Relaxation rate of a facilitated spin chain with a softened constraint

In equilibrium the sites of an infinite chain independently hold 0 or 1, with probabilities 1/5 and 4/5. Site i is redrawn at rate 1 if at least one of the sets {i − 1, i + 2}, {i − 1, i + 3}, {i + 1, i + 2} and {i + 1, i + 3} holds only 1's, and at rate 1/20 otherwise. Bound the generator's gap Δ.

All bounds are rounded outwards (lower ones down, upper ones up). The percentage width comes from the printed bounds, as does the percentage after “at least”, which is rounded down.

Minus the generator is H = Σhᵢ, where hᵢ = g(1 − average over site i), and the rate g depends on the context, which is written with a dot for that site. Comparison with independent sites gives Δ ≥ 1/20.

On 2 free sites (in parentheses) between fixed ones, the slowest blocks of H are
0(00,01,10,11)000 (and 1 more with this spectrum): [[8,−4,−4,0], [−1,5,0,−4], [−1,0,5,−4], [0,−1,−1,2]]/100, eigenvalues 0, 1/20 (×2), 1/10
0(00,01,10,11)001 (and 2 more with this spectrum): [[8,−4,−4,0], [−1,5,0,−4], [−1,0,81,−80], [0,−1,−20,21]]/100, characteristic polynomial x(20x − 1)(2000x² − 2200x + 181), eigenvalues 0, 1/20, 0.0896, 1.01
0(00,01,10,11)010 (and 1 more with this spectrum): [[8,−4,−4,0], [−1,81,0,−80], [−1,0,81,−80], [0,−20,−20,40]]/100, characteristic polynomial x(100x − 81)(100x² − 129x + 10), eigenvalues 0, 0.0828, 81/100, 1.21
0(00,01,10,11)101 (and 4 more with this spectrum): [[84,−80,−4,0], [−20,100,0,−80], [−1,0,81,−80], [0,−20,−20,40]]/100, characteristic polynomial x(x − 1)(100x² − 205x + 86), eigenvalues 0, (41 − √305)/40, 1, (41 + √305)/40
1(00,01,10,11)100: [[84,−4,−80,0], [−1,81,0,−80], [−20,0,24,−4], [0,−20,−1,21]]/100, eigenvalues 0, 1/20, 1, 21/20

On 3 free sites, the slowest blocks of H are
0(000,001,010,011,100,101,110,111)000: [[12,−4,−4,0,−4,0,0,0], [−1,9,0,−4,0,−4,0,0], [−1,0,9,−4,0,0,−4,0], [0,−1,−1,82,0,0,0,−80], [−1,0,0,0,9,−4,−4,0], [0,−1,0,0,−1,6,0,−4], [0,0,−1,0,−1,0,6,−4], [0,0,0,−20,0,−1,−1,22]]/100, characteristic polynomial x(20x − 1)²(10x − 1)²(50000x³ − 62500x² + 12300x − 617), eigenvalues 0, 1/20 (×2), 0.0824, 1/10 (×2), 0.147, …
0(000,001,010,011,100,101,110,111)001: [[12,−4,−4,0,−4,0,0,0], [−1,9,0,−4,0,−4,0,0], [−1,0,85,−80,0,0,−4,0], [0,−1,−20,101,0,0,0,−80], [−1,0,0,0,9,−4,−4,0], [0,−1,0,0,−1,6,0,−4], [0,0,−1,0,−1,0,82,−80], [0,0,0,−20,0,−1,−20,41]]/100, eigenvalues 0, 1/20, 0.0893, 0.0896, 0.140, …

Upper bounds. A test function Σₓe^(ikx)uₓ gives Δ ≤ f/S, its Dirichlet form over its variance, per site. Below, [w] is 1 where the string w occurs and 0 elsewhere. For u = [0000] at k = 0, f sums probability × rate × |change|² over one direction of each move that contributes: 000(1→0)000 4/78125 × 1/100 × 16; 000(1→0)001 16/78125 × 1/100 × 9; 000(1→0)01 16/15625 × 1/100 × 4; 000(1→0)100 16/78125 × 1/100 × 1; 000(1→0)101 64/78125 × 1/5 × 1; 000(1→0)11 64/15625 × 1/5 × 1; 100(1→0)000 16/78125 × 1/100 × 9; 100(1→0)001 64/78125 × 1/100 × 4; 100(1→0)01 64/15625 × 1/100 × 1; 10(1→0)000 16/15625 × 1/100 × 4; 10(1→0)001 64/15625 × 1/100 × 1; 1(1→0)000 16/3125 × 1/100 × 1. S is the Fourier sum of the covariances at all distances, and both come from unrounded values. The best few distinct bounds from each length of string, with k the best multiple of π/2 or π/3 for each u:
u | mean | covariance at distance 0, 1, … | k | S | f | Δ ≤
[0] | 1/5 | 4/25 | 0 | 4/25 | 0.1481 | 0.926
[00] | 1/25 | 24/625, 4/625 | 0 | 32/625 | 0.0505 | 0.987
[11] | 16/25 | 144/625, 64/625 | 0 | 272/625 | 0.443 | 1.02
[000] | 1/125 | 124/15625, 24/15625, 4/15625 | 0 | 36/3125 | 0.00980 | 0.851
[101] | 16/125 | 0.112, −256/15625, 64/15625 | π | 0.153 | 0.140 | 0.916
[0000] | 1/625 | 0.00160, 0.000317, 24/390625, 4/390625 | 0 | 928/390625 | 2496/1953125 | 78/145
[00000] | 1/3125 | 0.000320, 0.0000639, 0.0000127, 2.46×10⁻⁶, … | 0 | 0.0004788 | 0.0002748 | 0.574
[000000] | 1/15625 | 0.0000640, 0.0000128, 2.56×10⁻⁶, 5.08×10⁻⁷, … | 0 | 0.00009594 | 0.00005880 | 0.613
Optimizing u on 2, 3, 7, 9 sites (2, 4, 64, 256 parameters, 0.5 s) gives Δ ≤ 0.880, 0.728, 0.431, 0.427 at k = 0.

Lower bounds. Let εₘ be the least nonzero level of m consecutive terms with the worst fixed boundary. Terms more than 3 apart commute, so their products are ≥ 0, and ‖h‖ ≤ 1. Squaring the block and adding its translates, as Knabe did, then gives Δ ≥ (mεₘ − 3²)/(m − 3), which no length below makes positive. More flexibly, a semidefinite program makes Σᵢⱼhᵢhⱼ/(m − |i − j|) − γΣhᵢ/m + Y⊗1 − 1⊗Y ≥ 0 on the block, where Y acts on the excited states of m − 1 terms, within each class of strings that they connect. Over all translates Y cancels and only distant products are missing, so H² ≥ γH and Δ ≥ γ.
m | largest matrix | εₘ ≥ | that boundary | unknowns in Y | γ | seconds
4 | 16 | 1/20 | 0…000 | 448 | 0.196 | 0.2
5 | 32 | 1/20 | 0…000 | 1920 | 0.253 | 3
6 | 64 | 1/20 | 0…000 | 7936 | 0.318 | 104
7 | 128 | 0.049999 | 0…000 | – | not run | 0.2
8 | 256 | 0.049999 | 0…000 | – | not run | 0.7

What mattered at m = 5. Each version of that inequality is limited by a worst block state (uncertified), whose products at distance 0, 1, … add up to about the best γ, in units of its energy. With Y = 0 it has ≈0, ≈0, ≈0, 50, 50% of its energy on successive terms (averaged over degenerate states), whereas Y forces equal shares.
version | % of its energy in the leading contexts | products by distance | γ
Y = 0 | 1·100: 52, 1·000: 28, 0·100: 13, 0·000: 7 | 0.0500, ≈0, ≈0, ≈0, ≈0 | 0.0499
no products beyond distance 3 | 0·000: 36, 1·000: 16, 0·100: 15, 0·001: 15, the rest: 18 | 0.074, 0.034, 0.046, 0.046 | 0.199
full | 0·000: 37, 1·000: 15, 0·001: 15, 0·010: 15, the rest: 18 | 0.079, 0.033, 0.044, 0.045, 0.052 | 0.253

So 0.318 ≤ Δ ≤ 0.427, a width of 26% of the upper bound. The level ε₈ ≤ 0.050001, with ≈0, ≈0, ≈0, ≈0, ≈0, ≈0, 50, 50% of its energy on successive terms (averaged over its degenerate states), lies at least 84% below Δ: the ends put it inside the bulk gap.